Cutting a 12-site piece of the triangular lattice into fragments: lower bounds in the Hubbard model

The sites, with one orbital each, lie on a triangular grid:

       1
     2
   3   4       5
 6   7   8   9  10
      11      12

The 18 nearest-neighbour bonds are 1–2–3–4, 6–7–8–9–10, 2–4, 3–6, 3–7, 4–7, 4–8, 5–9, 5–10, 7–11, 8–11, 9–12 and 10–12. The Hamiltonian is H = −t Σ hᵢⱼ + U Σ nᵢ↑nᵢ↓, where hᵢⱼ = Σσ (c†ᵢσ cⱼσ + h.c.) hops along a bond. Here t = 1 and U = 2, so energies are in units of t.

We bound E₀, the lowest energy of this finite lattice model with 12 electrons, using interacting pieces of at most six sites.

Bounds are rounded outwards (lower ones down, upper ones up, after a tiny safety margin that can shift even round values), unless marked “about”. Gaps and percentages come from the printed numbers.

From above, the best determinant found, which breaks spin symmetry with |n↑ − n↓| up to 0.62, gives −10.804 and a Lanczos vector of spin 0 over 853,776 determinants gives E₀ ≤ −11.512, with a hopping energy of −16.2. For a lower bound, put xᵢ = nᵢ − 1 and qᵢ = xᵢ²/2. Since Σxᵢ = 0, the on-site terms equal 2Σqᵢ, and any multiple μΣxᵢ can be subtracted. If H is cut into pieces, E₀ is at least the sum of their lowest eigenvalues, each taken over all electron numbers N and spins S (Anderson's bound).

Start with the bonds. Each term is shared equally among those of the 18 pieces that contain it. Here μ = 0. Like pieces share a row.

piece | how many | N, S | energy ≥
−h₁₂ + 2q₁ + (2/3)q₂ | 1 | 2, 0 | −1.4416
−h₂₃ + (2/3)q₂ + (1/2)q₃ | 3 | 2, 0 | −1.7295
−h₃₄ + (1/2)(q₃ + q₄) | 3 | 2, 0 | −1.7656
−h₃₆ + (1/2)q₃ + q₆ | 4 | 2, 0 | −1.6599
−h₃₇ + 0.5q₃ + 0.4q₇ | 3 | 2, 0 | −1.7877
−h₅,₁₀ + q₅ + (2/3)q₁₀ | 2 | 2, 0 | −1.6263
−h₆₇ + q₆ + 0.4q₇ | 2 | 2, 0 | −1.6804

So E₀ ≥ −1.4416 − 3×1.7295 − 3×1.7656 − 4×1.6599 − 3×1.7877 − 2×1.6263 − 2×1.6804 = −30.5430. The pieces' ground states disagree: ⟨q₂⟩ is 0.171 in {1, 2} but 0.214 in {2, 4} (the symmetry-averaged trial state has 0.190). Moving a little of a term to the piece where it contributes the higher energy raises the sum.

The next table tunes the shares, then adds a free-electron piece that spans the whole graph (its minimum is −Σ|one-electron levels|), and then lets overlapping pieces trade terms Sᵢ·Sⱼ, xᵢxⱼ and longer hops that cancel in the sum. Each entry has its own tuned μ. A piece that lies inside a larger one is dropped. A linking piece is a bond that those rings miss, with its neighbours if that makes at most six.

pieces | how many | sites in each | equal | tuned | free piece | trades | gap/hopping energy | seconds
bonds | 18 | 2 | −30.543 | −30.497 | −15.324 | −15.324 | 24% | 2.1
stars (a site and its neighbours) | 6 | 4–6 | −13.624 | −12.390 | −12.275 | −11.985 | 2.9% | 9.2
connected triples | 30 | 3 | −20.093 | −15.736 | −13.593 | −13.494 | 12% | 8.1
connected sets of four | 47 | 4 | −19.314 | −13.115 | −12.673 | −12.478 | 6.0% | 48
fused triangles (joined in pairs where they share a bond) with linking pieces | 7 | 2–4 | −15.058 | −13.716 | −12.686 | −12.625 | 6.9% | 1.6

For the stars, the three steps remove 58%, 5% and 14% of the equal shares' gap. Without the free piece, the tuned bonds do worse than simply dropping U, which gives about −17.06.

Here is a whole certificate on the stars, with the shares from the column “free piece” rounded. Here μ = 0.31. A piece's slack is its mean in the trial state less its bound.

piece | copies | N, S | energy ≥ | slack
−0.89h₁₂ − 0.64h₂₃ − 0.71h₂₄ − 0.16h₃₄ + 2q₁ + 1.94q₂ + 0.13q₃ + 0.53q₄ − 0.29x₁ − 0.2x₂ − 0.12x₃ − 0.15x₄ | 1 | 4, 1 | −1.844 | 0.131
−0.08h₂₃ − 0.02h₂₄ − 0.11h₃₄ − 0.14h₃₆ − 0.09h₃₇ − 0.05(h₄₇ + h₆₇) + 0.06q₂ + 0.47q₃ + 0.14q₄ + 0.22q₆ + 0.05q₇ + 0.01x₂ + 0.04x₃ − 0.02(x₄ + x₇) − 0.01x₆ | 1 | 4, 0 | −0.320 | 0.042
0.01q₄ | 1 | 1, 1/2 | −0.001 | 0.003
−0.36(h₃₄ + h₇₈) − 0.65h₃₆ − 0.66h₃₇ − 0.53h₄₇ − 0.21h₄₈ − 0.82h₆₇ − 0.63h₇,₁₁ − 0.27h₈,₁₁ + 1.4q₃ + 0.93q₄ + 1.78q₆ + 1.86q₇ + 0.58q₈ + 1.38q₁₁ − 0.08(x₃ + x₁₁) + 0.08x₄ − 0.26x₆ − 0.12x₈ | 1 | 6, 0 | −2.588 | 0.181
−0.12h₄₇ − 0.31h₄₈ − 0.27h₇₈ − 0.14h₇,₁₁ − 0.25h₈₉ − 0.37h₈,₁₁ + 0.39q₄ + 0.09q₇ + 1.31q₈ + 0.12q₉ + 0.62q₁₁ − 0.07x₇ − 0.11x₈ + 0.08x₉ − 0.12x₁₁ | 1 | 5, 1/2 | −0.878 | 0.146
−0.87(h₅₉ + h₉,₁₀ + h₉,₁₂) − 0.9(h₅,₁₀ + h₁₀,₁₂) − 0.32h₈₉ + 2(q₅ + q₁₀ + q₁₂) + 0.11q₈ + 1.88q₉ − 0.31(x₅ + x₁₂) + 0.12x₈ − 0.35x₉ − 0.24x₁₀ | 1 | 5, 1/2 | −2.775 | 0.076
−0.11h₁₂ − 0.28h₂₃ − 0.27h₂₄ − 0.37(h₃₄ + h₇₈) − 0.21h₃₆ − 0.25h₃₇ − 0.3h₄₇ − 0.48h₄₈ − 0.13(h₅₉ + h₆₇ + h₉,₁₀ + h₉,₁₂) − 0.1(h₅,₁₀ + h₁₀,₁₂) − 0.23h₇,₁₁ − 0.43h₈₉ − 0.36h₈,₁₁ − 0.02x₁ − 0.12x₂ − 0.15x₃ − 0.22(x₄ + x₇) − 0.04(x₆ + x₉) − 0.2x₈ − 0.07x₁₀ − 0.11x₁₁ | 1 | free | −3.884 | 0.198

So E₀ ≥ −1.844 − 0.320 − 0.001 − 2.588 − 0.878 − 2.775 − 3.884 = −12.290. The slacks add up to 0.777, which is this certificate's gap up to rounding, and 25% of that lies in the free piece. The best entry in the table of all the cuts gives −11.985 ≤ E₀ ≤ −11.512.